Choosing N-representability conditions beyond P, Q and G: 6 electrons in 5 orbitals of the triplet [N]N=O with its N1–N2–O angle at 115°

The triplet N₂O (SMILES [N]N=O, with its heavy atoms numbered from the left), with its N1–N2–O angle set to 115°. It lies in the xy plane. Bond lengths in Å: N1–N2 1.20. We keep 6 electrons in 5 atom-centred combinations of ROHF/def2-SVP orbitals of the triplet, and freeze the other 16. They are 1 = sp(N2), 2 = pz(N1), 3 = pz(N2), 4 = p(O), 5 = p(N1).

H = Σ h_pq E_pq + ½ Σ (pq|rs)(E_pq E_rs − δ_qr E_ps), where E_pq = a_p†a_q + b_p†b_q, and a and b annihilate up and down electrons. Our bounds are for this finite model, defined by these rounded integrals, with h_pq = h_qp, (pq|rs) = (qp|rs) = (rs|pq) and all others zero. All energies are in millihartree.
h11 = −3040, h22 = −2528, h33 = −2910, h44 = −2368, h55 = −2541, h14 = 121, h15 = 135, h23 = −162, h45 = −46
(11|11) = 803, (11|22) = 336, (11|33) = 659, (11|44) = 352, (11|55) = 342, (22|22) = 704, (22|33) = 386, (22|44) = 278, (22|55) = 626, (33|33) = 739, (33|44) = 392, (33|55) = 378, (44|44) = 808, (44|55) = 287, (55|55) = 685
(12|12) = 2, (13|13) = 79, (14|14) = 3, (15|15) = 3, (23|23) = 7, (24|24) = 3, (25|25) = 34, (34|34) = 3, (35|35) = 1, (45|45) = 3
(11|14) = −1, (11|15) = 1, (11|23) = −13, (11|45) = 5, (22|14) = 4, (22|15) = −6, (22|23) = 1, (22|45) = −3, (33|14) = −5, (33|15) = −7, (33|23) = −6, (33|45) = 3, (44|14) = 3, (44|15) = 5, (44|23) = −19, (44|45) = −9, (55|14) = 3, (55|15) = −7, (55|45) = −3
(12|13) = −6, (12|24) = 1, (12|35) = −1, (13|24) = −1, (13|25) = −3, (13|34) = −4, (13|35) = −1, (15|23) = −2, (23|45) = 1, (24|34) = −1

How cheaply can we bound the energy E of the lowest triplet to within 0.2? The variational 2-RDM (two-electron reduced density matrix) lower bound, or bootstrap, is a semidefinite program. Its unknowns are the one- and two-body moments (expectation values), and it minimizes ⟨H⟩ under conditions that the true state meets. The moments that it finds, the minimizer, need not be those of any state. They can be taken real, and averaged over spin rotations and the changes of orbitals' signs that leave H unchanged. For an open shell, averaging over rotations makes the program smaller but the bound weaker. We start with the sum rules ⟨N⟩ = 6, ⟨E_pq N⟩ = 6⟨E_pq⟩ and ⟨S²⟩ = 2, and with ⟨O†O⟩ ≥ 0 for every O that removes two electrons (the P condition), adds two (Q) or moves one (G). At each step we try further conditions, going on to larger ones, up to a limit, if none gains much. We shortlist them by their results, and from that list keep the cheapest that meets the target, or else the cheapest that gains at least three quarters as much as the best.

For orbital 1, say, α1 = a1†a1, β1 = b1†b1, α1′ = 1 − α1, n1 = E11, m1 = 2 − n1, q1 = n1 − 1, S1 is its spin, and z1 and s1 project on zero and single occupation. A configuration lists the number of electrons in each orbital. The upper bound comes from a trial state, here the lowest triplet eigenvector, at −10365.811. Its main configurations, with their weights rounded down, are 21111 54.4%, 22011 14.8%, 20211 10.3%, 11121 6.9%, 11112 6.0%, 10212 3.3%. Numbers are computed in floating point unless they are called proved. Proved bounds are rounded outwards. Unproved energies and gains can be off by 1 in their last digit, as we round them so that they add up. Working uses the printed numbers, an expectation value given without working uses the unrounded moments, and a 0 may be a small number rounded.

Step 1. P, Q and G give −10370.161, which leaves a gap of 4.350. We show a few of the moments, rounded, in units of 10⁻⁴. We mostly pick ones that differ a lot from the trial state's, or that a test below depends on.
moment | meaning | trial state | minimizer
q4 | excess electrons in p(O) | 1018 | 1031
m1q4 | holes in sp(N2) times excess electrons in p(O) | 1018 | 1079
S2·S4 | spin correlation of pz(N1) and p(O) | 90 | 249
S2·S5 | spin correlation of pz(N1) and p(N1) | 376 | 721
S3·S4 | spin correlation of pz(N2) and p(O) | −77 | 68
S3·S5 | spin correlation of pz(N2) and p(N1) | −407 | −666
E31² | a pair from sp(N2) to pz(N2) | −250 | −344
Against the trial state, the minimizer changes the terms of H that move no electrons by −6.18. Among the others, it saves most on moving a pair from sp(N2) to pz(N2) (−0.74), then an electron from p(O) to p(N1) (−0.62), then an electron from sp(N2) to p(O) (−0.56).

Erdahl's T1 condition is ⟨O†O + OO†⟩ ≥ 0 for any sum O of products of three annihilators. The three-body terms cancel. T2 is like T1, but for products of a creator followed by two annihilators. The negative eigenvalues of the whole T1 matrix, over spin orbitals, add up to −1429 in those units, with most weight on products of the orbitals 234 (26%), 235 (18%), 123 (8%) and 355 (5%). Those of T2 add up to −5267, led by 4†23 (8%), 2†23 (6%), 3†23 (5%) and 2†25 (5%).

To find the numbered tests, we scan thousands of simple inequalities at the minimizer, and pick a few that it breaks, favouring short ones with a large estimated gain.

(1) X = α2 + α3 + β4 − β2 − β3 takes integer values, so X(X − 1) ≥ 0.
⟨½X(X − 1)⟩ = ⟨β2 + β3 − α2β2 + α2α3 − β2α3 − α2β3 + β2β3 + α2β4 − β2β4 − α3β3 + α3β4 − β3β4⟩ = 5095 + 4951 − 1703 + 47 − 3421 − 3421 + 47 + 2713 − 2879 − 1557 + 2733 − 2778 = −173, which is impossible. The trial state gives 45.

(2) X = m1 − q4, or 3 less the electrons in sp(N2) and p(O), takes integer values, so X² ≥ X.
⟨X⟩ = ⟨m1 − q4⟩ = 2170 − 1031 = 1139
⟨X²⟩ = ⟨1 + m1 + 2 z1 − s4 − 2 m1q4⟩ = 10000 + 2170 + 2(20) − 8967 − 2(1079) = 1085
⟨½X(X − 1)⟩ = ½(1085) − ½(1139) = −27, which is impossible. The trial state gives 10.6. Mixing in 27/37.6 ≈ 72% of the trial state would repair it, so alone it can close at most that much of the gap.

(3) This tests the spins and occupations of pz(N1), pz(N2) and p(N1) with the T1 operators u = a2a3b5 and v = b2a3a5, writing (u,v) for ⟨u†v + vu†⟩.
(u,u) = ⟨α2α3β5 + α2′α3′β5′⟩ = ⟨1 − α2 − α3 − β5 + α2α3 + α2β5 + α3β5⟩ = 10000 − 5095 − 4951 − 5523 + 47 + 2479 + 3039 = −4, which is already impossible
(v,v) = ⟨β2α3α5 + β2′α3′α5′⟩ = ⟨1 − β2 − α3 − α5 + β2α3 + β2α5 + α3α5⟩ = 10000 − 5095 − 4951 − 5523 + 3421 + 2479 + 2595 = 2926
(u,v) = ⟨−a2†b5†b2a5⟩ = 481
For O = 6u − v, (O,O) = 36(−4) + 2926 − 12(481) = −2990, which is impossible. The trial state gives 1147.

Braces limit O to some orbitals. Three sets in braces give the orbitals for each of O's three factors. Doublet or quartet limits O to that spin. We can ask that a few orbitals have a positive reduced density matrix, with only the electron numbers and spins that the other orbitals can complete. Its higher moments are new unknowns, shared with any other condition on those orbitals.
A condition's cost is its number of Lagrange multipliers: one for an equation or inequality, and r(r + 1)/2 for each spin block with r rows, which makes 1000 for P, Q and G. Its least eigenvalue is that of its matrix at the current minimizer, in the moments' units, with a row for each distinct product of operators. Its gain is the rise in the bound when we add it and solve again. A density matrix has a row for each allowed state. Higher moments are chosen to make the least eigenvalue as large as possible, even where kept conditions share them.
To search for good orbitals for a type of condition, we estimate the gains of many choices, solve with up to three of the most promising, and list the best. Other candidates may just take the orbitals of a numbered test. In all we solve with 17 conditions, and list 8.
condition | cost | least eigenvalue | gain
(2) alone | 1 | – | 0.113
(3) with any coefficients | 3 | −82 | 0.585
density matrix of {2,3} | 14 | −2.1 | 0.005
T2 on {2,3} | 39 | −8.4 | 0.005
quartet T2 on {2,3,5} | 45 | −58 | 0.152
density matrix of {2,3,4} | 76 | −34 | 0.268
T1 on {2,3}{2,3}{1,4,5} | 84 | −235 | 1.467
T2 on {2,3}†{1,5}{2,3} | 172 | −165 | 0.994
We keep T1 on {2,3}{2,3}{1,4,5}, and the gap falls to 2.883.

Step 2.
moment | meaning | trial state | minimizer
q2 | excess electrons in pz(N1) | 158 | 240
S2·S5 | spin correlation of pz(N1) and p(N1) | 376 | 612
S3·S5 | spin correlation of pz(N2) and p(N1) | −407 | −697
E51 | an electron from sp(N2) to p(N1) | −2701 | −2734
E32m2 | an electron from pz(N1) to pz(N2), times holes in pz(N1) | 4476 | 4407

The negative eigenvalues of T1 add up to −657, led by 345 (12%), 355 (10%), 245 (10%) and 125 (6%). Those of T2 add up to −2916, led by 5†24 (4%), 3†23 (4%), 4†35 (4%) and 5†34 (4%).

(4) This tests the amplitude for moving two electrons from sp(N2) to pz(N1) and pz(N2) with the T1 operators u = a2b2a3, v = a2a3b3 and w = a1b1a2.
(u,u) = ⟨α2β2α3 + α2′β2′α3′⟩ = ⟨1 − α2 − β2 − α3 + α2β2 + α2α3 + β2α3⟩ = 0
(v,v) = ⟨α2α3β3 + α2′α3′β3′⟩ = ⟨1 − α2 − α3 − β3 + α2α3 + α2β3 + α3β3⟩ = 14
(w,w) = ⟨α1β1α2 + α1′β1′α2′⟩ = ⟨α2 + α1′β1′ − α1′α2 − β1′α2⟩ = 4240
(u,v) = ⟨b3†b2 − b3†b2α2 − b3†b2α3⟩ = −15
(u,w) = ⟨−a3†b2†b1a1⟩ = −227
(v,w) = ⟨a3†b3†b1a1⟩ = −167
For O = 14u + 9v + w, (O,O) = 196(0) + 81(14) + 4240 + 252(−15) + 28(−227) + 18(−167) = −7768, which is impossible. The trial state gives 172.

(5) X = q2 + q3, the electrons in pz(N1) and pz(N2) less 2, takes integer values, so X² ≥ X.
⟨X⟩ = ⟨q2 + q3⟩ = 240 + (−114) = 126
⟨X²⟩ = ⟨2 − s2 − s3 + 2 q2q3⟩ = 20000 − 6803 − 6773 + 2(−3198) = 28
⟨½X(X − 1)⟩ = ½(28) − ½(126) = −49, which is impossible. The trial state gives 10.5.

We solve with 15 conditions, and list 7.
condition | cost | least eigenvalue | gain
(4) alone | 1 | – | 0.312
density matrix of {2,3} | 14 | −9.8 | 0.456
T1 on {1,2,3} | 37 | −28 | 0.345
T2 on {1,2} | 39 | 974 | 0.000
quartet T2 on {2,3,5} | 45 | −11 | 0.027
T2 on {1,4,5}†{2}{2,3} | 51 | −16 | 0.128
density matrix of {1,2,3} | 76 | −5.3 | 0.906
The last addition has raised the gain of the density matrix of {2,3} from 0.005 to 0.456. We keep the density matrix of {1,2,3}, and the gap falls to 1.977.

Step 3.
moment | meaning | trial state | minimizer
S1·S4 | spin correlation of sp(N2) and p(O) | 251 | 257
S2·S4 | spin correlation of pz(N1) and p(O) | 90 | 26
S3·S4 | spin correlation of pz(N2) and p(O) | −77 | −4
E51 | an electron from sp(N2) to p(N1) | −2701 | −2726
E31² | a pair from sp(N2) to pz(N2) | −250 | −323

The negative eigenvalues of T1 add up to −630, led by 235 (10%), 234 (10%), 355 (8%) and 445 (7%). Those of T2 add up to −2255, led by 5†23 (7%), 4†23 (6%), 2†25 (4%) and 3†35 (4%).

(6) While p(O) holds one electron, the other orbitals have spin ½ or 3/2, to make 1 in all. Then S4·S = ½(S² + S4² − (S − S4)²) is 1 or −½. So S4·S ≤ s4.
⟨S4·S⟩ = ⟨¾ s4 + S1·S4 + S2·S4 + S3·S4 + S4·S5⟩ = ¾(8961) + 257 + 26 + (−4) + 1981 ≈ 8981
⟨s4 − S4·S⟩ = 8961 − 8981 = −20, which is impossible. The trial state gives 0.3.

We solve with 20 conditions, and list 9.
condition | cost | least eigenvalue | gain
(6) alone | 1 | – | 0.018
(6) for every choice of orbitals | 5 | – | 0.018
T1 on {1,4,5} | 37 | −4.0 | 0.005
quartet T2 on {2,3,5} | 45 | −4.6 | 0.012
density matrix of {2,3,5} | 76 | −2.6 | 0.412
T1 on {2,3}{4,5}{1,4,5} | 157 | −37 | 0.354
T2 on {2,3}†{1,4,5}{1,4,5} | 192 | −38 | 0.199
T1 on {1,2,3,5} | 220 | −65 | 0.289
density matrix of {1,2,3,5} | 361 | −4.7 | 1.585
We keep the density matrix of {1,2,3,5}, and the gap falls to 0.392.

Step 4.
moment | meaning | trial state | minimizer
S2·S4 | spin correlation of pz(N1) and p(O) | 90 | 32
S3·S4 | spin correlation of pz(N2) and p(O) | −77 | −8
S3·S5 | spin correlation of pz(N2) and p(N1) | −407 | −441
E41 | an electron from sp(N2) to p(O) | −2832 | −2854
E31² | a pair from sp(N2) to pz(N2) | −250 | −278
Against the trial state, the minimizer changes the terms of H that move no electrons by −0.35. Among the others, it saves most on moving an electron from sp(N2) to p(O) (−0.44), then a pair from sp(N2) to pz(N2) (−0.23), then an electron from sp(N2) to p(N1) (−0.16).

The negative eigenvalues of T2 add up to −758, led by 4†35 (5%), 5†24 (5%), 4†25 (5%) and 5†34 (5%).

We solve with 13 conditions, and list 6.
condition | cost | least eigenvalue | gain
density matrix of {2,3,5} | 76 | 0.03 | 0.000
density matrices of {1,2,4}, {1,3,4} and {1,4,5} | 228 | −1.9 | 0.193
quartet T2 on {1,2,3,4} | 300 | 15 | 0.000
density matrix of {1,3,4,5} | 361 | −2.2 | 0.344
T2 on {1,4,5}†{1,4}{2,3} | 378 | −29 | 0.076
T2 on {1,4,5} | 423 | −8.4 | 0.036
The last addition has cut the gain of the density matrix of {2,3,5} from 0.412 to 0.000. We keep the density matrices of {1,2,4}, {1,3,4} and {1,4,5}, and the gap falls to 0.199.

T2′ extends T2 by letting each of its two squares add its own single annihilators, on any of the same orbitals, to O.
These four additions cost 749, and meet the target. Leaving out each addition in turn would lose 0.160, 0.000, 1.576 and 0.193. So the density matrix of {1,2,3}, the costliest that the target can spare, could now be dropped, which would save 76 and leave a gap of 0.199. For comparison, P, Q and G would leave 1.352 with all of T1 at a cost of 875, or 0.213 with all of T2′ at a cost of 10455.

For the member of the multiplet with Sz = S, which S₊ annihilates, instead of the average over rotations, P, Q and G alone would cost 2795 and leave an energy gap of 0.545.

For the conditions that we kept, the Lagrange multipliers write H as a constant plus terms with nonnegative expectation values (a sum-of-squares certificate, too long to print). Rounding them and the trial state, checking in exact arithmetic and rounding the result outwards proves −10366.010 ≤ E ≤ −10365.811.
Evaluating the certificate in the trial state shows where the remaining gap is, rounded so as to add up: 0.006 in Q, 0.073 in G, 0.065 in T1 on {2,3}{2,3}{1,4,5}, 0.003 in the density matrix of {1,2,3}, 0.021 in the density matrix of {1,2,3,5} and 0.031 in the density matrices of {1,2,4}, {1,3,4} and {1,4,5}. The other condition has under 0.001.